A rational local energy for a sech-type well in three-dimensional hyperbolic space

(a) A particle in three-dimensional hyperbolic space of curvature −1 has H = −∇² + V with V = −12 sech²r + 4 sech⁴r (ħ²/2m = 1), where r is the distance from a fixed point. E₀ is its lowest energy. Bound E₀ by Barta's inequality, with a polynomial factor in the positive function, and by a trial state.
(b) As in (a), with V = −12 sech²r + 6 sech⁴r.
(c) As in (a), with V = −12 sech²r + 16 sech⁴r.

Bounds are rounded outwards (lower ones down, upper ones up). Gaps and percentages come from the rounded numbers as printed.

(a) The ground state has no node, so work among radial states. Here ∇²ψ = ψ″ + 2ψ′ coth r, with weight sinh²r. Put y = sech²r ∈ (0, 1], so that y′ = −2y tanh r, tanh²r = 1 − y and V = 4y² − 12y.

If ψ > 0 and U = Hψ/ψ, the energy of any gψ is ∫ψ²(g′² + Ug²) with the same weight, so E₀ ≥ inf U.

Take ψ = φ = (sech r)^(5/2). Then
  ψ′/φ = −(5/2) tanh r
  ∇²ψ/φ = 5/4 − 35y/4
  U = −5/4 − 13y/4 + 4y²
  U + 23/12 = 2/3 − 13y/4 + 4y² = 4(y − 13/32)² + 5/768 ≥ 0
so E₀ ≥ −23/12 > −1.9167.

Take ψ = (1 − 39y/200)φ with φ = (sech r)^(13/5). Then
  ψ′/φ = (897y/1000 − 13/5) tanh r
  ∇²ψ/φ = 39/25 − 58461y/5000 + 6279y²/1250
  U = (−39/25 − 1539y/5000 + 823y²/625 − 39y³/50)/(1 − 39y/200)
  (200 − 39y)(U + 827/500) = 94/5 − 63033y/500 + 6584y²/25 − 156y³ = (1 − y)[156(y − 671/1950)² + 22871/97500] + 47/500 ≥ 0
so E₀ ≥ −827/500 = −1.654.

Upper bound. The mean energy of any trial state is at least E₀. The state ψ = (sech r)^a has ⟨yⁿ⁺¹⟩/⟨yⁿ⟩ = 2(a + n − 1)/(2a + 2n + 1), and kinetic energy 3a²/(2a + 1). So ⟨H⟩ = 3a²/(2a + 1) − 24(a − 1)/(2a + 1) + 16a(a − 1)/((2a + 1)(2a + 3)), which has a minimum near a = 2.45, and a = 5/2 gives E₀ ≤ 25/8 − 6 + 5/4 = −13/8 = −1.625.

So −1.6540 ≤ E₀ ≤ −1.6250, a gap of 1.1% of the binding energy (2.63 below the continuum at 1). Numerically (uncertified) E₀ ≈ −1.63259. On the same scale the lower bounds −1.9167 and −1.6540 miss it by 11% and 0.81%, and the upper by 0.29%.

(b) Put y = sech²r ∈ (0, 1], so that y′ = −2y tanh r, tanh²r = 1 − y and V = 6y² − 12y.

Take ψ = φ = sech²r. Then
  ψ′/φ = −2 tanh r
  ∇²ψ/φ = −6y
  U = 6y² − 6y
  U + 3/2 = 3/2 − 6y + 6y² = 6(y − 1/2)² ≥ 0
so E₀ ≥ −3/2 = −1.5.

Take ψ = (1 − 4y/15)φ with φ = (sech r)^(71/30). Then
  ψ′/φ = (262y/225 − 71/30) tanh r
  ∇²ψ/φ = 781/900 − 144769y/13500 + 21091y²/3375
  U = (−781/900 − 17231y/13500 + 9959y²/3375 − 8y³/5)/(1 − 4y/15)
  (15 − 4y)(U + 17/15) = 239/60 − 21311y/900 + 9959y²/225 − 24y³ = (y − 2/5)²(22331/900 − 24y) + 301/22500 + 49y/4500 + y²/4 ≥ 0
so E₀ ≥ −17/15 > −1.134.

Upper bound. The state ψ = (sech r)^a has ⟨yⁿ⁺¹⟩/⟨yⁿ⟩ = 2(a + n − 1)/(2a + 2n + 1), and kinetic energy 3a²/(2a + 1). So ⟨H⟩ = 3a²/(2a + 1) − 24(a − 1)/(2a + 1) + 24a(a − 1)/((2a + 1)(2a + 3)), which has a minimum near a = 2.20, and a = 9/4 gives E₀ ≤ 243/88 − 60/11 + 18/11 = −93/88 < −1.056.

So −1.134 ≤ E₀ ≤ −1.056, a gap of 3.8% of the binding energy (2.07 below the continuum at 1). Numerically (uncertified) E₀ ≈ −1.0748. On the same scale the lower bounds −1.500 and −1.134 miss it by 21% and 2.9%, and the upper by 0.91%.

(c) Put y = sech²r ∈ (0, 1], so that y′ = −2y tanh r, tanh²r = 1 − y and V = 16y² − 12y.

Take ψ = φ = (sech r)^(3/2). Then
  ψ′/φ = −(3/2) tanh r
  ∇²ψ/φ = −3/4 − 15y/4
  U = 3/4 − 33y/4 + 16y²
  U + 1/3 = 13/12 − 33y/4 + 16y² = 16(y − 33/128)² + 61/3072 ≥ 0
so E₀ ≥ −1/3 > −0.334.

Take ψ = (1 − 3y/5)φ with φ = (sech r)^(9/5). Then
  ψ′/φ = (57y/25 − 9/5) tanh r
  ∇²ψ/φ = −9/25 − 1143y/125 + 1368y²/125
  U = (9/25 − 357y/125 + 1532y²/125 − 48y³/5)/(1 − 3y/5)
  (5 − 3y)(U − 4/25) = 1 − 69y/5 + 1532y²/25 − 48y³ = (y − 1/8)²(1207/25 − 48y) + (y − 49/100)² + 221/40000 ≥ 0
so E₀ ≥ 4/25 = 0.16.

Take ψ = (1 − y + 8y²/25)φ with φ = (sech r)^(17/10). It is positive, as 1 − y + 8y²/25 = (1/4)(y − 2)² + 7y²/100. Then
  ψ′/φ = (−17/10 + 37y/10 − 228y²/125) tanh r
  ∇²ψ/φ = −51/100 − 272y/25 + 60347y²/2500 − 7638y³/625
  U = (51/100 − 28y/25 + 9653y²/2500 − 4762y³/625 + 128y⁴/25)/(1 − y + 8y²/25)
  (25 − 25y + 8y²)(U − 47/100) = 1 − 65y/4 + 9277y²/100 − 4762y³/25 + 128y⁴ = 128(y² − 2381y/3200 + 1/12)² + (12769/40000)(y − 200/339)² + 60703y²/240000 ≥ 0
so E₀ ≥ 47/100 = 0.47.

Upper bound. The state ψ = (sech r)^a has ⟨yⁿ⁺¹⟩/⟨yⁿ⟩ = 2(a + n − 1)/(2a + 2n + 1), and kinetic energy 3a²/(2a + 1). So ⟨H⟩ = 3a²/(2a + 1) − 24(a − 1)/(2a + 1) + 64a(a − 1)/((2a + 1)(2a + 3)), which has a minimum near a = 1.35, and a = 3/2 gives E₀ ≤ 27/16 − 3 + 2 = 11/16 < 0.688.

So 0.470 ≤ E₀ ≤ 0.688, a gap of 43% of the binding energy (0.503 below the continuum at 1). Numerically (uncertified) E₀ ≈ 0.4968. On the same scale the lower bounds −0.334, 0.160 and 0.470 miss it by 165%, 67% and 5.3%, and the upper by 38%.